Weighted clusters for the spin-1 XY model with single-ion anisotropy on a six-coordinated hexagonal net, J = (−1, 1, 0.5), Δ = 0, D = 4

Spins 1 sit on an infinite six-coordinated hexagonal net. Its 3D cell has six sites (A1 to A6), and A1(0,0,1) is A1 shifted by (0,0,1) cells. Each cell's 18 bonds form three symmetry classes:
class 1, J₁ = −1: A1–A1(0,0,1), A2–A2(0,0,1), A3–A3(0,0,1), A4–A4(0,0,1), A5–A5(0,0,1), A6–A6(0,0,1) (making chains)
class 2, J₂ = 1: A1–A2, A1–A4(0,0,1), A2–A4, A3–A5, A3–A6, A5–A6(0,0,1) (making chains)
class 3, J₃ = 0.5: A1–A3(1,0,1), A1–A5(0,−1,0), A2–A3, A2–A6(0,−1,1), A4–A5, A4–A6(1,0,0) (making chains)
H = Σ J (SˣᵢSˣⱼ + SʸᵢSʸⱼ + Δ SᶻᵢSᶻⱼ) + D Σ (Sᶻᵢ)² counts each bond once, with Δ = 0, D = 4 and ħ = 1. Bound the ground-state energy per site, e.

Bounds are rounded outwards (lower ones down, upper ones up), and the levels in the term-by-term sum down. Unless stated otherwise, gaps and percentages come from the printed numbers.

Let t₁, t₂, t₃ be the means of ⟨SˣSˣ + SʸSʸ⟩ over each class, z₁, z₂, z₃ those of ⟨SᶻSᶻ⟩ over each class and q that of ⟨(Sᶻ)²⟩ over the sites. Then e = −t₁ + t₂ + 0.5 t₃ + 4q. One bond splits by its total Sᶻ, with levels ±√2, 0, 1, −1, 0 in class 1; ±√2, 0, −1, 1, 0 in class 2; ±√0.5, 0, −0.5, 0.5, 0 in class 3. (Sᶻ)² is 0 or 1. Term by term, e ≥ −2 × 1.4143 − 0.7072 = −3.5358.

Any state bounds e from above. These repeat a unit along the given cell vectors, perhaps with commuting or disjoint gates on top, so that interval arithmetic can evaluate them on the infinite lattice.
optimized unit | repeated by | e ≤
18 unentangled spins | (2,1,0) (1,2,0) (0,0,1) | −0.5 + 10⁻⁶
four 6-site clusters | (1,2,−1) (1,0,1) (0,0,2) | −0.4952
four 6-site clusters joined by eight 3-site gates | (1,2,0) (1,0,1) (0,0,2) | −0.5378

For Anderson's cluster bound, spread one cell's total couplings, −6 for t₁, 6 for t₂, 3 for t₃, 0 for z₁, 0 for z₂, 0 for z₃ and 24 for q, over the matching terms in a cluster, to make an operator W. Averaged over its symmetry copies, ⟨W⟩ = 6e in the ground state, so e ≥ λ/6 for its lowest eigenvalue λ. The weights can be tuned, and other terms added with weights that cancel over equivalent places, since neither changes that average. These are four of 28 clusters tried with tuned weights, each the best trade-off of bound and simplicity in its size range, except III, picked as a weaker contrast:
I, a square with two of its 14 neighbours: A1, A2, A4, A1(0,0,−1), A3(1,0,0), A5(0,−1,0)
II, a square with three of its 15 neighbours: A1, A2, A2(0,0,1), A1(0,0,1), A4(0,0,1), A3(0,0,1), A3(1,0,1)
III, A1 with four of its six neighbours and two further sites: A1, A2, A4(0,0,1), A1(0,0,1), A1(0,0,−1), A3(1,0,0), A5(0,−1,1)
IV, A1 with its six neighbours and two further sites: A1, A2, A4(0,0,1), A1(0,0,1), A1(0,0,−1), A4, A2(0,0,1), A5(0,−1,0), A3(1,0,1)

The table has certified lower bounds on e, with the number of free weights in brackets. The gap is from a row's best bound to the best trial state's energy, relative to 3.2045, that state's depth below the infinite-temperature energy 8/3.
cluster | sites | bonds by class | equal weights | tuned weights | added pair terms | added three-site terms | gap | seconds
I | 6 | 1+3+2 | −1.3354 | −1.0145 (4) | −0.9993 (5) | −0.9919 (7) | 14% | 0.4
II | 7 | 2+4+2 | −1.1984 | −0.9775 (5) | −0.9733 (9) | −0.9673 (23) | 13% | 1
III | 7 | 2+2+2 | −1.4686 | −1.2562 (3) | −0.9607 (6) | −0.9537 (8) | 13% | 0.7
IV | 9 | 4+6+2 | −1.0347 | −0.8438 (10) | −0.8260 (22) | not run | 9.0% | 9
On IV, tuned weights close 38% of the gap from −1.0347 and added pair terms 3.6%.

Number the sites of IV from 1 to 9. Each row's terms share its weight evenly.
for | terms | equal weight | mean in a ground state of that W | tuned weight
t₁ | 1–4, 1–5 | −3 | 0.784 | −4.44
t₁ | 2–7, 3–6 | −3 | 0.911 | −1.56
t₂ | 1–2, 1–3 | 2 | −0.380 | 2.9
t₂ | 2–6, 3–7 | 2 | −0.505 | 1.75
t₂ | 4–7, 5–6 | 2 | −0.576 | 1.35
t₃ | 1–8, 1–9 | 3 | −0.822 | 3
z₁ | 1–4, 1–5 | 0 | −0.064 | 3.2
z₁ | 2–7, 3–6 | 0 | −0.098 | −3.2
z₂ | 1–2, 1–3 | 0 | −0.018 | 4.18
z₂ | 2–6, 3–7 | 0 | −0.032 | −2.58
z₂ | 4–7, 5–6 | 0 | −0.038 | −1.6
z₃ | 1–8, 1–9 | 0 | −0.070 | 0
q | 1 | 8/3 | 0.312 | 13.62
q | 2, 3 | 16/3 | 0.178 | 2.94
q | 4, 5 | 16/3 | 0.154 | 4.24
q | 6, 7 | 16/3 | 0.189 | 1.42
q | 8, 9 | 16/3 | 0.122 | 1.78
Equal weights let q be 0.122 on site 8 but 0.312 on the equivalent site 1. Tuning gives these two terms the weights 0.89 and 14, and both means become 0.195 in a mixture of the tuned W's lowest states. For total Sᶻ = 0, 1, 2, 3, 4, W's lowest levels are −5.0627, −4.8028, −4.6572, −4.8620, −5.0614, and no other sector goes below the least of them. With these rounded weights, interval Cholesky factorization proves W ≥ −5.0628, so e ≥ −0.8438.

That optimum still tells apart operators that the lattice makes equivalent. Added terms equalize the sets (a), (b) and (c) in turn, each the best of up to four tried, using five of the twelve further free weights.
set | added terms | mean just before its turn | weight
(a) | SˣSˣ + SʸSʸ on 1–6, 1–7 | −0.208 | 0.3
(a) | SˣSˣ + SʸSʸ on 2–3 | −0.144 | 0.6
(a) | SˣSˣ + SʸSʸ on 2–5, 3–4 | −0.287 | −0.9
(b) | Sᶻ₁Sᶻ₆, Sᶻ₁Sᶻ₇ | −0.002 | 2
(b) | Sᶻ₂Sᶻ₃ | −0.021 | −1.3
(b) | Sᶻ₃Sᶻ₄, Sᶻ₂Sᶻ₅ | −0.004 | −0.7
(c) | (Sᶻ₁)²(Sᶻ₄)², (Sᶻ₁)²(Sᶻ₅)² | 0.063 | −2.5
(c) | (Sᶻ₂)²(Sᶻ₇)², (Sᶻ₃)²(Sᶻ₆)² | 0.077 | 2.5
The 17 earlier weights are now −4.9, −1.1, 4.5, 1, 0.5, 3, 1.7, −1.7, 1.7, −1.8, 0.1, 0, 15.6, 2, 4.1, 0.4, 1.9. With this rounding, W ≥ −4.9762, so e ≥ −0.8294, a gain of 0.0144. With unrounded weights, the three steps bring 68.5%, 13.9% and 17.6% of the gain. The table's −0.8260 comes from a separate certificate, with all 22 free weights tuned to seven decimals.

The best lower bound is the table's entry for IV with added pair terms, whose certificate isn't printed. So −0.8260 ≤ e ≤ −0.5378, which is 0.0378 to 0.3260 below the unentangled state's −0.5.
uncertified mean | optimum of cluster IV | best trial state | difference × coefficient in e
t₁ | 0.7637 | 0.6817 | 0.0820
t₂ | −0.4855 | −0.3795 | 0.1060
t₃ | −0.7171 | −0.5107 | 0.1032
z₁ | −0.0461 | −0.0267 | 0.0000
z₂ | −0.0252 | −0.0153 | 0.0000
z₃ | −0.0241 | 0.0000 | 0.0000
q | 0.1955 | 0.1947 | −0.0032
The last column adds up to 0.2880, which differs from cluster IV's gap of 0.2882 owing to rounding.

Retuning cluster II, without added terms, at other values of D gives these bounds, beside some of its uncertified means:
D | e ≥ | q
1 | −1.8381 | 0.40
2 | −1.4784 | 0.32
3 | −1.1957 | 0.25
5 | −0.8104 | 0.15
6 | −0.6829 | 0.11
8 | −0.5090 | 0.07
Used as a trial state at another D, the original ground state has energy e + (q)(D − 4), which can't be below that row's bound. Since e ≤ −0.5378, D = 8 gives q ≥ (−0.5090 + 0.5378)/4 ≥ 0.007 and D = 1 gives q ≤ (−1.8381 + 0.5378)/(−3) ≤ 0.434.